Bound states of a network with five attractive vertices and three leads

The wires are AB, AE, BC, CD, CF, DE of length 1. Half-infinite leads start at B, E and F. A continuous ψ has the energy ∫ψ′² + Σαψ(vertex)², with α = −1 at A, B, D, E and F; α = 0 at C. Count the levels λ = −κ² below the continuum, and bound them.

Bounds on λ and κ are rounded outwards (lower ones down, upper ones up), and for the supersolution κ coth κℓ is rounded down and κ/sinh κℓ up. Percentages and factors come from the printed bounds, and are rounded up.

For given vertex values, named after the vertices, the least energy is approached with ψ linear on the wires and nearly constant on the leads:

A² + B² + 3C² + D² + E² − 2AB − 2AE − 2BC − 2CD − 2CF − 2DE
= (A − B − E)² + (D − C − E)² − (E + B + C)² + B² + 3(C − F/3)² − (1/3)F².

With two negative squares, there are exactly two negative levels.

Cutting every wire at its midpoint lowers all levels, and forcing ψ = 0 at a vertex's neighbours raises the lowest. Either way, each attractive vertex is left at the centre of a star, whose κ solves one equation.

vertex | cut star | pinned star
A, D | κ[2 tanh(κ/2)] = 1, κ ≤ 1.044 | unbound: Σ1/ℓ = 2 ≥ 1
B, E | κ[1 + 2 tanh(κ/2)] = 1, κ ≤ 0.624 | unbound: Σ1/ℓ = 2 ≥ 1
F | κ[1 + tanh(κ/2)] = 1, κ ≤ 0.739 | unbound: Σ1/ℓ = 1 ≥ 1

So λ₁ ≥ −1.09. No pinned star binds, though the network does.

For given vertex values, the least energy plus κ²∫ψ² is a quadratic form. Its matrix Q has the diagonal α + κ×(leads) + Σκ coth κℓ and the off-diagonals −κ/sinh κℓ. At κ = 0.76, (κ coth κℓ, κ/sinh κℓ) is (1.185, 0.910) for ℓ = 1. Rounded down and applied to (50, 33, 27, 46, 42, 26), Q gives

A: 1.370×50 − 0.910×(33 + 42) = 0.25
B: 2.130×33 − 0.910×(50 + 27) = 0.22
C: 3.555×27 − 0.910×(33 + 46 + 26) = 0.435
D: 1.370×46 − 0.910×(27 + 42) = 0.23
E: 2.130×42 − 0.910×(50 + 46) = 2.1
F: 0.945×26 − 0.910×27 = 0

Such a positive vector with no negative row (a supersolution) makes Q positive semidefinite, so λ₁ ≥ −0.5776. In general Q has one negative pivot for each level below −κ². Take the pivots from A to F.

At κ = 0.751 they are 1.36, 1.50, 2.99, 1.08, 0.242, 6.6×10⁻⁵, and at 0.75 the negative one is F's −0.022, so −0.5641 ≤ λ₁ ≤ −0.5625.
At κ = 0.258 they are 1.04, 0.365, 0.390, −1.46, 19.1, 0.0013, and at 0.257 the negative ones are D's −1.6 and F's −0.00020, so −0.06657 ≤ λ₂ ≤ −0.06604.

Against those upper bounds, κ² of the deepest cut stars overstates the binding energies by at most 94% and a factor of 17, and the supersolution, with κ set just above the numerical ground state's, overstates the first by at most 2.7%.

With R the inverse of the zero-energy form's matrix, changing one α by −1/Rᵥᵥ makes that form singular, and a level passes through zero.

vertex | α | Rᵥᵥ | the count becomes
A | −1 | 0 | 2 for every α
B | −1 | 1 | 3 for α < −2
C | 0 | 0 | 2 for every α
D | −1 | 1 | 3 for α < −2
E | −1 | 0 | 2 for every α
F | −1 | −3 | 1 for α ≥ −2/3